LiB⁷⁺ at a bond length of 0.6: a lower bound from the local energy, built term by term

An electron moves around two fixed nuclei on the z axis: A, of charge 5, at z = −0.3, and B, of charge 3, at z = 0.3. The boron nucleus is A, not B. The electron's distances are a from A and b from B. E is the ground-state energy. In atomic units, without the constant Coulomb energy between A and B,
  H = −∇²/2 + V, with V = −5/a − 3/b.
A large variational calculation gives E ≈ −17.8042 (computed), and the continuum starts at 0. The task is to prove a lower bound without a basis set.

Use the prolate spheroidal coordinates λ = 5(a + b)/3 and μ = 5(a − b)/3, and let p = λ² − μ², so that λ ≥ 1, −1 ≤ μ ≤ 1 and V = 20μ/(3p) − 80λ/(3p). The lowest state is unique and has no nodes, so it is a function of λ and μ. With Δ = ∇²,
  |∇λ|² = 100(λ² − 1)/(9p), |∇μ|² = 100(1 − μ²)/(9p), ∇λ·∇μ = 0, Δλ = 200λ/(9p), Δμ = −200μ/(9p).

The local energy of φ = exp(−S) is
  W = Hφ/φ = V + ΔS/2 − |∇S|²/2.
For any state ψ of this form, integration by parts gives ⟨ψ|H − W|ψ⟩ = ∫|∇ψ − ψ∇φ/φ|²/2 ≥ 0, so E ≥ inf W (Barta's inequality). Here S must be finite inside the region. It may have cusps, but no kink across a surface, which would add a delta function to W. W is concave in the coefficients of S, so optimizing them is a convex problem with one constraint for each configuration, and only a few constraints are active. Adding a multiple of f to S changes W at the rate Δf/2 − ∇S·∇f. It can raise the best bound by at most its coefficient times the sum of these rates, weighted by the active constraints' Lagrange multipliers. Limits are for ε → 0⁺. Where W diverges, the constraint is that its leading coefficient is not negative, and the rates are those of that coefficient. The rates use the printed coefficients. Multipliers and optimized values are only computed. The multipliers add up to 1, apart from those where W diverges, and negligible ones are left out. “Proved” means that W ≥ the bound, with its denominators cleared, was verified rigorously for all configurations by Bernstein subdivision. Proved bounds are rounded down, and the gaps and their percentages come from the bounds and E as printed.

Start with S = αλ + βμ, for which
  W = −50α²(λ² − 1)/(9p) − 50β²(1 − μ²)/(9p) + 20(5α − 12)λ/(9p) + 20(3 − 5β)μ/(9p).
With β = 0.6 and α = 2.4, E ≥ −32 is proved, which leaves a gap of 14 to the computed E.
At the optimum, the active constraints are:
  (1) λ = 2, μ = 1 (on the axis, 0.30 from B): W = −50α²/9 + 200α/27 − 100β/27 − 140/9, multiplier 1
  (2) λ = 1, μ = ε − 1 (at A): εW → 50α/9 + 50β/9 − 50/3, multiplier 2.1
  (3) λ = 1 + ε, μ = 1 (at B): εW → 50α/9 − 50β/9 − 10, multiplier 1.4
Constraint (1) lies on μ = 1, where
  W = −50α²/9 + 20(3 − 5β)/(9(λ² − 1)) + 20(5α − 12)λ/(9(λ² − 1)).

Each new term comes from a scan of simple ones, with constants sized from the variational wave function. Every candidate in turn is added, with all the coefficients roughly optimized, and one is picked by how much of the gap it closes, with a penalty for a long Δf. The other candidates shown are sampled afterwards, favouring those that gain, but leaving out any that beat it or nearly tie. Pairs of the candidates shown are tried too, though some may be skipped. A pair is kept only if it looks clearly better than those tried that include the term picked and have no tiny coefficient. The search also tries dropping a term that it added earlier, or changing any constant in it. These tries are reported only when they are adopted.

Round 1. About 30 candidates are tried for a term γf, including these:
  f = μ⁶, Δf = 200(5μ⁴ − 7μ⁶)/(3p).
  f = ln(λ), Δf = 100(1/λ² + 1)/(9p).
  f = μ²/(1 + μ²), Δf = (200(1 − 3μ²)/(1 + μ²) + 200(7μ⁴ − 5μ²)/(1 + μ²)² + 800(μ⁴ − μ⁶)/(1 + μ²)³)/(9p).
  f = λμ², Δf = 200(λ − 2λμ²)/(9p).
  f = μ²/(5 + λ), Δf = (200(1 − 3μ²)/(5 + λ) − 200λμ²/(5 + λ)² + 200μ²(λ² − 1)/(5 + λ)³)/(9p).
With all the coefficients optimized again:
  f | rates at (1), (2), (3) | weighted sum | best γ | bound
  μ⁶ | −22, −33, −33 | −140 | −0.15 | −22.6
  ln(λ) | −11, 5.6, 5.6 | 8.6 | no gain (meaning under about 1% of what is left to gain)
  μ²/(1 + μ²) | −1.9, −2.8, −2.8 | −12 | −1.1 | −21.5
  λμ² | −34, −5.6, −5.6 | −54 | −0.50 | −22.2
  μ²/(5 + λ) | −0.63, −2.0, −2.0 | −7.6 | −2.5 | −19.1
Keep μ²/(5 + λ), so that S = αλ + βμ + γμ²/(5 + λ).
With γ = −2.6, β = 0.65 and α = 1.67, E ≥ −19.14 is proved, which leaves a gap of 1.3.
At the optimum, the active constraints are:
  (1) λ = 1.27, μ = −0.73 (0.16 from A): multiplier 0.8
  (2) λ = 1.7, μ = 1 (on the axis, 0.21 from B): multiplier 0.2

Round 2. About 30 candidates are tried for a term δf, including these:
  f = ln(0.5 + λ), Δf = (200λ/(0.5 + λ) − 100(λ² − 1)/(0.5 + λ)²)/(9p).
  f = μ²/(1 + μ²).
  f = μ²/(0.5 + λ), Δf = (200(1 − 3μ²)/(0.5 + λ) − 200λμ²/(0.5 + λ)² + 200μ²(λ² − 1)/(0.5 + λ)³)/(9p).
  f = μ/λ, Δf = −200(μ/λ³ + μ/λ)/(9p).
  f = μ⁵, Δf = 1000(2μ³ − 3μ⁵)/(9p).
  f = ln(0.5 + λ² − μ²), Δf = (400(λ² − μ² − λ⁴ + μ⁴)/(0.5 + λ² − μ²)² − 200(2 − 3λ² − 3μ²)/(0.5 + λ² − μ²))/(9p).
With all the coefficients optimized again:
  f | rates at (1), (2) | weighted sum | best δ | bound
  ln(0.5 + λ) | 0.30, −5.3 | −0.82 | −0.13 | −19.06
  μ²/(1 + μ²) | −1.7, −2.9 | −1.9 | −0.29 | −18.60
  μ²/(0.5 + λ) | 1.7, −2.4 | 0.88 | 0.33 | −18.93
  μ/λ | −0.037, 2.0 | 0.37 | no gain
  μ⁵ | −17, −29 | −19 | −0.032 | −18.69
  ln(0.5 + λ² − μ²) | −4.2, −15 | −6.4 | −0.032 | −18.97
Keep μ²/(1 + μ²), so that S = αλ + βμ + γμ²/(5 + λ) + δμ²/(1 + μ²).
With δ = −0.28, γ = −2.1, β = 0.6 and α = 1.64, E ≥ −18.63 is proved, which leaves a gap of 0.83.
At the optimum, the active constraints are:
  (1) λ = 1.41, μ = −0.84 (0.17 from A): multiplier 0.61
  (2) λ = 1.08, μ = −0.32 (0.23 from A): multiplier 0.27
  (3) λ = 1.6, μ = 1 (on the axis, 0.18 from B): multiplier 0.12

Round 3. About 25 candidates are tried for a term ηf, including these:
  f = μ⁶.
  f = μ²/λ, Δf = 200(1/λ − μ²/λ³ − 3μ²/λ)/(9p).
  f = ln(1 + λ²), Δf = (200(3λ² − 1)/(1 + λ²) + 400(λ² − λ⁴)/(1 + λ²)²)/(9p).
  f = ln(2 + λ² − μ²), Δf = (400(λ² − μ² − λ⁴ + μ⁴)/(2 + λ² − μ²)² − 200(2 − 3λ² − 3μ²)/(2 + λ² − μ²))/(9p).
  f = ln(λ² + μ²), Δf = 200(2 + λ² + μ²)/(9(λ² + μ²)²).
  f = λμ².
  f = ln(5 + λ), Δf = (200λ/(5 + λ) − 100(λ² − 1)/(5 + λ)²)/(9p).
With all the coefficients optimized again:
  f | rates at (1), (2), (3) | weighted sum | best η | bound
  μ⁶ | 9.2, 1.6, −43 | 0.88 | no gain
  μ²/λ | 0.037, 11, −3.3 | 2.6 | 0.091 | −18.40
  ln(1 + λ²) | −3.0, 8.3, −8.0 | −0.55 | −0.19 | −18.51
  ln(2 + λ² − μ²) | −1.5, 1.6, −4.0 | −0.96 | −0.22 | −18.46
  ln(λ² + μ²) | −5.7, 22, −12 | 1.0 | no gain
  λμ² | −7.2, 15, −30 | −3.9 | −0.043 | −18.51
  ln(5 + λ) | −0.437, 1.36, −1.24 | −0.048 | −1.2 | −18.54
Keep μ²/λ, so that S = αλ + βμ + γμ²/(5 + λ) + δμ²/(1 + μ²) + ημ²/λ.
With η = 0.09, δ = −0.3, γ = −2.4, β = 0.605 and α = 1.662, E ≥ −18.42 is proved, which leaves a gap of 0.62.
At the optimum, the active constraints are:
  (1) λ = 1.43, μ = −0.8 (0.19 from A): multiplier 0.6
  (2) λ = 1.34, μ = −0.29 (0.32 from A): multiplier 0.38
  (3) λ = 1, μ = −0.87 (between A and B, 0.039 from A): multiplier 0.02
  (4) λ = 1 + ε, μ = 1 (at B): εW → 50α/9 − 50β/9 − 325γ/162 − 25δ/9 − 50η/3 − 10, multiplier 0.13
Constraint (3) lies on λ = 1, where
  W = 50γ/27 + 100η/9 + 100δ/(9(1 + μ²)) − 200δμ²/(9(1 + μ²)(1 − μ²)) − 500δμ²/(9(1 + μ²)²) + 200δμ⁴/(9(1 + μ²)²(1 − μ²)) + 400δμ⁴/(9(1 + μ²)³) + 20(5α − 12)/(9(1 − μ²)) + 20(3 − 5β)μ/(9(1 − μ²)) − 25(13γ + 108η)μ²/(81(1 − μ²)) − 50(β + γμ/3 + 2ημ + 2δμ/(1 + μ²) − 2δμ³/(1 + μ²)²)²/9.

Round 4. About 25 candidates are tried for a term ζf, including these:
  f = ln(1 + λ²).
  f = ln(5 + λ² − μ²), Δf = (400(λ² − μ² − λ⁴ + μ⁴)/(5 + λ² − μ²)² − 200(2 − 3λ² − 3μ²)/(5 + λ² − μ²))/(9p).
  f = μ/(0.5 + λ), Δf = (−200μ/(0.5 + λ) − 200λμ/(0.5 + λ)² + 200μ(λ² − 1)/(0.5 + λ)³)/(9p).
  f = μ⁵.
With all the coefficients optimized again:
  f | rates at (1), (2), (3), (4) | weighted sum | best ζ | bound
  ln(1 + λ²) | −3.3, −0.42, 46, 5.6 | −0.49 | −0.088 | −18.36
  ln(5 + λ² − μ²) | −0.51, −0.82, 23, 4.4 | 0.41 | 0.045 | −18.39
  μ/(0.5 + λ) | −0.066, −2.2, 34, −6.2 | −1.0 | no gain
  μ⁵ | −9.1, −1.6, −1.1, −28 | −9.7 | −0.0093 | −18.33
Keep μ⁵, so that S = αλ + βμ + γμ²/(5 + λ) + δμ²/(1 + μ²) + ημ²/λ + ζμ⁵.
With ζ = −0.009, η = 0.09, δ = −0.24, γ = −2.5, β = 0.637 and α = 1.656, E ≥ −18.35 is proved, which leaves a gap of 0.55.
At the optimum, the active constraints are:
  (1) λ = 1.31, μ = −0.44 (0.26 from A): multiplier 0.45
  (2) λ = 1.34, μ = −0.68 (0.20 from A): multiplier 0.33
  (3) λ = 1.7, μ = −1 (on the axis, 0.21 from A): multiplier 0.22
  (4) λ = 1, μ = ε − 1 (at A): εW → 50α/9 + 50β/9 − 325γ/162 − 25δ/9 + 250ζ/9 − 50η/3 − 50/3, multiplier 0.14
  (5) λ = 1 + ε, μ = 1 (at B): εW → 50α/9 − 50β/9 − 325γ/162 − 25δ/9 − 250ζ/9 − 50η/3 − 10, multiplier 0.12
Constraint (3) lies on μ = −1, where
  W = 100η/(9λ³) − 200γ/(9(5 + λ)(λ² − 1)) − 100γλ/(9(5 + λ)²(λ² − 1)) + 100γ/(9(5 + λ)³) − 100η/(3λ(λ² − 1)) + 10(10β − 5δ + 50ζ − 6)/(9(λ² − 1)) + 20(5α − 12)λ/(9(λ² − 1)) − 50(η/λ² − α + γ/(5 + λ)²)²/9.

Round 5. About 25 candidates are tried for a term κf, including these:
  f = ln(λ² + μ²).
  f = μ⁶.
  f = μ/(0.5 + λ).
  f = ln(λ).
With all the coefficients optimized again:
  f | rates at (1), (2), (3), (4), (5) | weighted sum | best κ | bound
  ln(λ² + μ²) | 2.9, −0.49, −12, 0, 0 | −1.5 | −0.018 | −18.32
  μ⁶ | 3.6, 14, −35, −33, −33 | −10 | −0.031 | −18.17
  μ/(0.5 + λ) | −2.0, −0.60, −0.16, 6.2, −6.2 | −1.0 | no gain
  ln(λ) | −0.84, −1.7, −7.0, 5.6, 5.6 | −1.0 | −0.026 | −18.32
Keep μ⁶, so that S = αλ + βμ + γμ²/(5 + λ) + δμ²/(1 + μ²) + ημ²/λ + ζμ⁵ + κμ⁶.
With κ = −0.03, ζ = −0.05, η = 0.09, δ = −0.15, γ = −2.36, β = 0.773 and α = 1.65, E ≥ −18.19 is proved, which leaves a gap of 0.39.

In all, S = 1.65λ + 0.773μ − 2.36μ²/(5 + λ) − 0.15μ²/(1 + μ²) + 0.09μ²/λ − 0.05μ⁵ − 0.03μ⁶
gives E ≥ −18.19. The gap is 2.7% of the first one, and 2.2% of the binding energy. Optimized, all the terms give −18.17, and leaving out one that was added earlier would give:
  without μ²/(5 + λ): −19.07
  without μ²/(1 + μ²): −18.29
  without μ²/λ: −18.37
  without μ⁵: −18.39